Weighted cluster bounds for the extended Hubbard model of poly(p-phenylene ketone)

An infinite chain of C7H4O units is modelled by one π orbital on each of the sites A, B, C, D, E, F, G (carbon); L (carbonyl oxygen). Each cell's bonds, with the far end's cell offset in brackets, are of four types:
  α: G–L, with t = 2.6
  β: A–B, A–F, C–D, D–E, with t = 2.4
  γ: B–C, E–F, with t = 2.4
  δ: D–G, G–A(1), with t = 2.2
Coordination numbers are 3 for A, D and G, 2 for B, C, E and F, and 1 for L.

  H = Σ_bonds [−t T_ij + V q_i q_j] + Σ_sites [(U/2) q_i² + ε q_i],

with T_ij = Σ_σ (c†_iσ c_jσ + h.c.) and q_i = n_i − 1. Here V = 3 and U = 8; ε = 0 on A, B, C, D, E, F and G; ε = −2.4 on L. Energies are in eV. There are n = 7/8 electrons per site, or 7 per cell (the neutral chain has 8 per cell, so it is doped), and e is the ground-state energy per site. How well do clusters of 2 to 8 sites bound e from below?

Bounds are rounded outwards (lower ones down, upper ones up), and levels are rounded down unless marked “about”. Unless stated otherwise, gaps and percentages come from the printed numbers.

Single bonds. Sharing each site's terms equally among its bonds writes H − μ Σ q_i, with μ = −8, as a sum of two-site operators h.
  α, 1 per cell (1 = G, 2 = L): h = −2.6 T_12 + 3 q_1 q_2 + (4/3) q_1² + 4 q_2² + (8/3) q_1 + 5.6 q_2. With N = 0 to 4 electrons the lowest levels are 1/15, −22/15 − (1/3)√61 ≥ −4.0701, −4.6764, 6.8 − 0.2√365 ≥ 2.9790 and 16.6.
  β, 4 per cell (1 = A, 2 = B): h = −2.4 T_12 + 3 q_1 q_2 + (4/3) q_1² + 2 q_2² + (8/3) q_1 + 4 q_2. The levels are −1/3, −5/3 − (1/15)√1321 ≥ −4.0898, −4.8063, 2.4 and 13.
  γ, 2 per cell (1 = B, 2 = C): h = −2.4 T_12 + 3 q_1 q_2 + 2(q_1² + q_2²) + 4(q_1 + q_2). The levels are −1, −4.4, 0.5 − 0.1√2329 ≥ −4.3260, 3.6 and 15.
  δ, 2 per cell (1 = D, 2 = G): h = −2.2 T_12 + 3 q_1 q_2 + (4/3)(q_1² + q_2²) + (8/3)(q_1 + q_2). The levels are 1/3, −53/15, −4.5699, 1.8 and 11.
A cell has ⟨Σ q_i⟩ = −1, so e ≥ [−4.6764 + 4 × (−4.8063) + 2 × (−4.4) + 2 × (−4.5699) + 8]/8 ≥ −4.2302.

Upper bounds come from trial states. Uncorrelated sites, filled at random so as to minimize just the on-site terms, have energy 55/98. A Hartree–Fock state (local spins up to 0.30, a net spin of 0.03 per site) gives e ≤ −1.5864. Matrix-product states of bond dimension 16, 40 and 100 give e ≤ −1.7269, −1.7667 and −1.7775. A gap is the distance from a lower bound to −1.7775, relative to the energy 55/98 + 1.7775 ≈ 2.3387 gained over the uncorrelated sites.

Anderson's clusters. Averaging a ground state over the lattice's symmetries keeps its energy and gives equivalent terms equal means. The equivalent sites are A ~ D and B ~ C ~ E ~ F. So if a cluster operator h has the same total coefficient, for each type of term, as one cell of H − μ Σ q_i, then 8e + μ = ⟨h⟩, which is at least the lowest level λ of h over all sectors of particle number and Sᶻ. Each bound has its own best μ, and a cluster's means refer to a mixture of the lowest states of h with the right density. Several clusters (I, II, …) may share h, and then their λ add. In equal sharing, each of them counts once for every symmetric copy that it has per cell. The table gives the lower bound on e when each total is shared equally, and when the shares are optimized. Sites are named by position, so B1 is site B of cell 1.
row | sites | shape | bonds | largest sector | equal weights | optimized | gap | seconds
(a) | A0 B0 C0; D0 G0 L0; A0 B0 F0 | path; path; path | 1β 1γ; 1α 1δ; 2β | 9 | −3.0271 | −2.8427 | 46% | 0.1
(b) | C0 D0 G0 L0; A0 B0 C0 F0; D0 G0 L0 A1 | path; path; star | 1α 1β 1δ; 2β 1γ; 1α 2δ | 36 | −2.8103 | −2.3265 | 23% | 0.5
(c) | B0 C0 D0 G0; D0 G0 L0 A1; C0 D0 E0 G0 | path; star; star | 1β 1γ 1δ; 1α 2δ; 2β 1δ | 36 | −2.7488 | −2.2857 | 22% | 0.5
(d) | B0 C0 D0 G0 L0; C0 D0 E0 G0 A1 | path; tree | 1α 1β 1γ 1δ; 2β 2δ | 100 | −2.6237 | −2.3176 | 23% | 0.5
(e) | B0 C0 D0 E0 G0 L0; C0 D0 E0 G0 L0 A1 | tree; tree | 1α 2β 1γ 1δ; 1α 2β 2δ | 400 | −2.5404 | −2.1323 | 15% | 2
(f) | B0 C0 D0 E0 G0 L0 A1 | tree | 1α 2β 1γ 2δ | 1225 | −2.4213 | −2.0781 | 13% | 2
(g) | B0 C0 D0 E0 F0 G0 L0 A1 | tree | 1α 2β 2γ 2δ | 4900 | −2.3131 | −2.0158 | 10% | 8
Optimized, (c) with 4 sites beats every equal-weight row.

Number the sites as listed, from 1. Row (a) has bonds β 12, γ 23 in I, α 23, δ 12 in II and β 12 13 in III. Its optimized weights, at μ = −3.65, round to
  h on I = −4.22 T_12 − 4.8 T_23 + 1.38 q_1² + 11.28 q_2² + 1.62 q_3² + 6.56 q_1 q_2 + 6 q_2 q_3 + 1.34 q_1 + 9.81 q_2 + 2.98 q_3.
  h on II = −2.6 T_23 − 4.4 T_12 + 3.06 q_1² + 4 q_2² + 4 q_3² + 3 q_2 q_3 + 6 q_1 q_2 + 1.25 q_3 + 3.75 q_1 + 3.65 q_2.
  h on III = −5.38(T_12 + T_13)/2 + 3.56 q_1² + 3.1(q_2² + q_3²)/2 + 5.44(q_1 q_2 + q_1 q_3)/2 + 2.21 q_1 + 1.81(q_2 + q_3)/2.
With 0, 1, 2, … electrons the lowest levels are about 12.71, −4.76, −11.055, −11.049, −10.73, 5.70, 40.97 on I; 11.41, −1.45, −8.62, −9.067, −4.69, 8.77, 28.71 on II; 8.08, −1.17, −6.271, −6.272, −4.95, 3.07, 16.12 on III. The proved minima give e ≥ [−11.0550 − 9.0668 − 6.2725 + 3.65]/8 ≥ −2.8431. A separate certificate, not shown, has less rounded coefficients, and its own minima over all particle numbers give −2.8427.

Row (f) has bonds α 56, β 23 34, γ 12, δ 35 57. In its certificate, at μ = −3.61, h is the sum over rows of the coefficient times the average of the operators.
operators | equal share | mean at equal shares (uncertified) | optimized coefficient, rounded
T_ij on β bonds, total −9.6:
  T_23 | 1/2 | 0.74 | −6.47
  T_34 | 1/2 | 1.71 | −3.13
T_ij on δ bonds, total −4.4:
  T_35 | 1/2 | 0.48 | −3.32
  T_57 | 1/2 | 1.07 | −1.08
q_i² on A and D, total 8:
  q_3² | 1/2 | 0.48 | 7.92
  q_7² | 1/2 | 0.54 | 0.08
q_i² on B, C, E and F, total 16:
  q_1² | 1/3 | 0.40 | 3.17
  q_2² | 1/3 | 0.43 | 11.13
  q_4² | 1/3 | 0.44 | 1.7
q_i q_j on β bonds, total 12:
  q_2 q_3 | 1/2 | −0.15 | 8.29
  q_3 q_4 | 1/2 | −0.37 | 3.71
q_i q_j on δ bonds, total 6:
  q_3 q_5 | 1/2 | −0.10 | 4.65
  q_5 q_7 | 1/2 | −0.09 | 1.35
q_i on A and D, total 7.22:
  q_3 | 1/2 | 0.11 | 6.97
  q_7 | 1/2 | −0.52 | 0.25
q_i on B, C, E and F, total 14.44:
  q_1 | 1/3 | 0.03 | 3.78
  q_2 | 1/3 | −0.04 | 8.71
  q_4 | 1/3 | −0.16 | 1.95
The terms that leave no choice add −2.6 T_56 − 4.8 T_12 + 4 q_5² + 4 q_6² + 3 q_5 q_6 + 6 q_1 q_2 + 1.21 q_6 + 3.61 q_5.
The levels are about 32.52, 7.69, −7.07, −14.65, −18.68, −20.235, −20.236, −20.234, −19.75, −14.74, −8.13, 2.55, 16.88, 45.23, 85.48. The proved minimum gives e ≥ [−20.2360 + 3.61]/8 ≥ −2.0783. A separate certificate with less rounded coefficients gives −2.0781. Equal weights let ⟨T_34⟩ exceed ⟨T_23⟩ by 0.97, and the optimum brings both to about 1.16.

Reweighting (f) gains 0.3432, or 53% of its gap at equal weights. By the unrounded bounds of separate runs, reweighting only T_ij gives 33% of that gain, only q_i gives 26%, only q_i q_j gives 18% and only q_i² gives 3%. Reweighting all but T_ij gives 80%, all but q_i gives 54%, all but q_i q_j gives 97% and all but q_i² gives 49%.

The gap 0.3006 of (f) splits among the terms of H by the difference of their uncertified means:
term | coefficient per site | mean in the bound | in the best trial state | part of the gap
T_ij on α bonds | −0.325 | 1.449 | 1.396 | 0.017
T_ij on β bonds | −1.2 | 1.156 | 0.934 | 0.266
T_ij on γ bonds | −0.6 | 1.434 | 1.414 | 0.012
T_ij on δ bonds | −0.55 | 0.718 | 0.750 | −0.018
q_i² on A and D | 1 | 0.444 | 0.416 | −0.028
q_i² on B, C, E and F | 2 | 0.410 | 0.389 | −0.042
q_i² on G | 0.5 | 0.415 | 0.408 | −0.004
q_i² on L | 0.5 | 0.279 | 0.262 | −0.009
q_i q_j on α bonds | 0.375 | −0.207 | −0.195 | 0.005
q_i q_j on β bonds | 1.5 | −0.179 | −0.126 | 0.080
q_i q_j on γ bonds | 0.75 | −0.224 | −0.210 | 0.011
q_i q_j on δ bonds | 0.75 | −0.096 | −0.085 | 0.008
q_i on L | −0.3 | −0.032 | −0.041 | 0.003

Result: −2.0158 ≤ e ≤ −1.7775 eV, a gap of 10%. The lower bound comes from row (g), by a separate certificate that is not shown. The best mean-field energy found, −1.5864, is too high by 0.1911 to 0.4294.